Is there a gap in a qubit chain with the moves 0100 ↔ 1000 and 0111 ↔ 1110?

Each site of an infinite chain has the states |0⟩, |1⟩, and H = Σhᵢ, where hᵢ acts on 4 consecutive sites as P₁ + P₂ + 2P₃, with orthogonal projectors on
P₁: |0100⟩ − 3|1000⟩
P₂: 3|0111⟩ − 2|1110⟩
P₃: the span of |0001⟩, |0101⟩, |1100⟩
Bound Δ, the infimum of the positive spectrum over all finite defects and domain walls between zero-energy states.

All bounds are rounded outwards (lower ones down, upper ones up). The percentage width comes from the printed bounds, as does the percentage after “at least”, which is rounded down.

The moves conserve the count N(1). Up to period 3, the repeating patterns on which no term acts are 0, 1 and 011.

Upper bounds. H maps a finite defect in such patterns only to other shapes and positions of it, and any positive level among these is at least Δ (z is the Bloch phase per step, tried at ±1). A search of hundreds of defects for low levels gave these examples:
- …000 1010 011011… and …000 1100 011011… form a closed class, which stays in place. On it 10H = [[41,−3], [−3,69]]. Here the lowest level is (55 − √205)/10 ≤ 4.069.
- …000 1 000… only hops, in steps of 1. On it 10H = 30 − 3z − 3z⁻¹. At z = 1 this is 12/5.
- …111 0 111… only hops, in steps of 3. On it 13H = 13 − 6z − 6z⁻¹. At z = 1 this is 1/13.

On 5 sites, h₁+h₂ splits the strings on which it acts into connected classes:
00001 (and 8 more with this spectrum): 2
00100 01000 10000: [[1,−3,0], [−3,10,−3], [0,−3,9]]/10, eigenvalues 0, 7/10, 13/10
00111 01110 11100: [[9,−6,0], [−6,13,−6], [0,−6,30]]/13, characteristic polynomial 169x³ − 676x² + 705x − 162, eigenvalues 0.320, 1.21, 2.47
01001 10001 (and 1 more with this spectrum): [[1,−3], [−3,29]]/10, characteristic polynomial 5x² − 15x + 1, eigenvalues (15 − √205)/10, (15 + √205)/10
01111 11101 (and 1 more with this spectrum): [[9,−6], [−6,4]]/13, eigenvalues 0, 1

On 7 sites, h₁+h₂+h₃+h₄ has these lowest classes:
0000111 0001110 0011100 0110100 0111000 1100100 1101000 1110000: [[350,−60,0,0,0,0,0,0], [−60,390,−60,0,0,0,0,0], [0,−60,390,0,−60,0,0,0], [0,0,0,13,−39,0,0,0], [0,0,−60,−39,507,0,0,−60], [0,0,0,0,0,273,−39,0], [0,0,0,0,0,−39,130,−39], [0,0,0,0,−60,0,−39,417]]/130, eigenvalues 0.0755, 0.886, 2.17, 2.22, …
0010010 0100010 1000010 (and 1 more with this spectrum): [[1,−3,0], [−3,30,−3], [0,−3,29]]/10, characteristic polynomial 100x³ − 600x² + 911x − 60, eigenvalues 0.0690, 2.66, 3.27
0100110 1000110: [[1,−3], [−3,29]]/10, characteristic polynomial 5x² − 15x + 1, eigenvalues (15 − √205)/10, (15 + √205)/10
1001001 1010001 1100001: [[1,−3,0], [−3,30,−3], [0,−3,49]]/10, characteristic polynomial 100x³ − 800x² + 1531x − 102, eigenvalues 0.0691, 2.98, 4.95
1010010 1100010 (and 1 more with this spectrum): [[1,−3], [−3,49]]/10, characteristic polynomial 5x² − 25x + 2, eigenvalues (25 − 3√65)/10, (25 + 3√65)/10
1010111 1011110 1111010: [[35,−6,0], [−6,13,−6], [0,−6,4]]/13, characteristic polynomial 169x³ − 676x² + 575x − 32, eigenvalues 0.0598, 1.12, 2.82

Lower bounds. Let εₘ be the least nonzero level of m consecutive terms with open ends. Terms more than 3 apart commute, so their products are ≥ 0, and ‖h‖ ≤ 2. Squaring the block and adding its translates, as Knabe did, then gives Δ ≥ (mεₘ − 3² × 2)/(m − 3), which no length below makes positive. More flexibly, a semidefinite program makes Σᵢⱼhᵢhⱼ/(m − |i − j|) − γΣhᵢ/m + Y⊗1 − 1⊗Y ≥ 0 on the block, where Y acts on the excited states of m − 1 terms, within each class of strings that they connect. Over all translates Y cancels and only distant products are missing, so H² ≥ γH and Δ ≥ γ.
m | largest matrix | εₘ ≥ | in the class of | unknowns in Y | γ | seconds
4 | 8 | 0.0597 | 1010111 | 88 | fails (≈ −0.39) | 0.08
5 | 16 | 0.0597 | 11010111 | 257 | 0.0666 | 0.5
6 | 31 | 0.0207 | 011010111 | 790 | 0.0686 | 1
7 | 58 | 0.0207 | 1011010111 | 2513 | 0.0769230 | 5
8 | 105 | 0.0207 | 11011010111 | – | not run | 0.3
9 | 208 | 0.00810 | 011011010111 | – | not run | 0.5

What mattered at m = 6. Each version of that inequality is limited by a worst block state (uncertified), whose products at distance 0, 1, … add up to about the best γ, in units of its energy. With Y = 0 it has 6, ≈0, ≈0, 43, ≈0, 51% of its energy on successive terms, whereas Y forces equal shares.
version | % of its energy in the leading parts of h | products by distance | γ
Y = 0 | P₂: 77, P₃: 23 | 1.229, ≈0, −1.642, −0.211, ≈0, ≈0 | none
no products beyond distance 3 | P₁: 64, P₃: 36 | 1.363, −0.949, 0.082, −0.786 | none
full | P₂: 88, P₃: 7, P₁: 5 | 1.0741, −0.1127, −0.0063, −0.8865, ≈0, ≈0 | 0.0686

So 0.0769230 ≤ Δ ≤ 1/13, a width of under 0.001% of the upper bound. The level ε₉ ≤ 0.00811, with 2, ≈0, ≈0, 7, ≈0, ≈0, 39, ≈0, 52% of its energy on successive terms, lies at least 89% below Δ: the ends put it inside the bulk gap.